Testing six moments of three qubits

X, Y, Z are Pauli matrices. Does any state have these means?
  (a) ⟨X₃⟩ = −0.3, ⟨Z₂⟩ = −0.3, ⟨X₁X₂⟩ = 0.5, ⟨Z₁X₂⟩ = 0.1, ⟨Z₂X₃⟩ = 0.3, ⟨Z₁X₂X₃⟩ = −0.9
  (b) ⟨X₃⟩ = 0.1, ⟨Z₂⟩ = 0.1, ⟨X₁X₂⟩ = −0.3, ⟨Z₁X₂⟩ = 0.1, ⟨Z₂X₃⟩ = 0.5, ⟨Z₁X₂X₃⟩ = 0.8
  (c) ⟨X₃⟩ = 1, ⟨Z₂⟩ = −0.6, ⟨X₁X₂⟩ = 0.3, ⟨Z₁X₂⟩ = 0.3, ⟨Z₂X₃⟩ = −0.4, ⟨Z₁X₂X₃⟩ = 0.4
  (d) ⟨X₃⟩ = 0.4, ⟨Z₂⟩ = 0.2, ⟨X₁X₂⟩ = 0.8, ⟨Z₁X₂⟩ = 0.4, ⟨Z₂X₃⟩ = 0.4, ⟨Z₁X₂X₃⟩ = 0

(a) For A = x₁ + x₂·iY₁ + x₃·Z₁X₂ + x₄·X₃ + x₅·Z₂X₃ with real x, every state has ⟨A†A⟩ = xᵀMx ≥ 0. Here Mᵢⱼ is the real part of ⟨Oᵢ†Oⱼ⟩, for the operators O in A:
  M₁₁ = 1; M₁₂ = 0; M₁₃ = ⟨Z₁X₂⟩; M₁₄ = ⟨X₃⟩; M₁₅ = ⟨Z₂X₃⟩
  M₂₂ = 1; M₂₃ = ⟨X₁X₂⟩; M₂₄ = 0; M₂₅ = 0
  M₃₃ = 1; M₃₄ = ⟨Z₁X₂X₃⟩; M₃₅ = 0
  M₄₄ = 1; M₄₅ = ⟨Z₂⟩
  M₅₅ = 1
With the given numbers, M = [[1, 0, 0.1, −0.3, 0.3], [0, 1, 0.5, 0, 0], [0.1, 0.5, 1, −0.9, 0], [−0.3, 0, −0.9, 1, −0.3], [0.3, 0, 0, −0.3, 1]]. No principal 2 × 2 minor is negative. Completing squares,
  10xᵀMx = (5/2)(2x₂ + x₃)² + (1/10)(3x₁ − 3x₄ + 10x₅)² + (1/30)(2x₁ + 15x₃ − 18x₄)² + (1/8070)(269x₁ − 27x₄)² − (2408/1345)x₄².

The squared forms are independent, so a negative coefficient makes xᵀMx negative for some x, and no state has these means. For example, A = iY₁ − 2Z₁X₂ − 2X₃ demands 9 − 4⟨X₁X₂⟩ + 8⟨Z₁X₂X₃⟩ ≥ 0, but 9 − 4·0.5 + 8·(−0.9) = −0.2.

(b) With the given numbers, M = [[1, 0, 0.1, 0.1, 0.5], [0, 1, −0.3, 0, 0], [0.1, −0.3, 1, 0.8, 0], [0.1, 0, 0.8, 1, 0.1], [0.5, 0, 0, 0.1, 1]]. Completing squares,
  10xᵀMx = (1/10)(10x₂ − 3x₃)² + (1/10)(5x₁ + x₄ + 10x₅)² + (1/30)(15x₁ + 2x₃ + x₄)² + (1/2220)(119x₃ + 148x₄)² + (383/148)x₃².

No square has a negative coefficient, which proves nothing by itself. But the means are those of 3|↑↑↑⟩ + |↑↑↓⟩ + 2|↑↓↓⟩ + |↓↑↓⟩ − 2|↓↓↑⟩ + |↓↓↓⟩ (with Z = 1 on ↑), of squared norm 20.

(c) With the given numbers, M = [[1, 0, 0.3, 1, −0.4], [0, 1, 0.3, 0, 0], [0.3, 0.3, 1, 0.4, 0], [1, 0, 0.4, 1, −0.6], [−0.4, 0, 0, −0.6, 1]]. Completing squares,
  10xᵀMx = (1/10)(10x₂ + 3x₃)² + (2/5)(−2x₁ − 3x₄ + 5x₅)² + (1/40)(19x₁ + 10x₃ + 16x₄)² + (1/2640)(−35x₁ + 132x₃)² − (575/528)x₁².

No state has these means: A = 3 + Z₁X₂ − 4X₃ − Z₂X₃ demands 27 + 6⟨Z₁X₂⟩ − 24⟨X₃⟩ − 6⟨Z₂X₃⟩ − 8⟨Z₁X₂X₃⟩ + 8⟨Z₂⟩ ≥ 0, but 27 + 6·0.3 − 24 − 6·(−0.4) − 8·0.4 + 8·(−0.6) = −0.8.

(d) With the given numbers, M = [[1, 0, 0.4, 0.4, 0.4], [0, 1, 0.8, 0, 0], [0.4, 0.8, 1, 0, 0], [0.4, 0, 0, 1, 0.2], [0.4, 0, 0, 0.2, 1]]. Completing squares,
  5xᵀMx = (1/5)(5x₂ + 4x₃)² + (1/45)(10x₁ + 9x₃)² + (1/5)(2x₁ + 5x₄ + x₅)² + (8/15)(x₁ + 3x₅)² + (13/9)x₁².

The means pass, and are those of |↑↑↓⟩ + 2|↑↓↓⟩ + |↓↑↑⟩ + 2|↓↑↓⟩, of squared norm 10.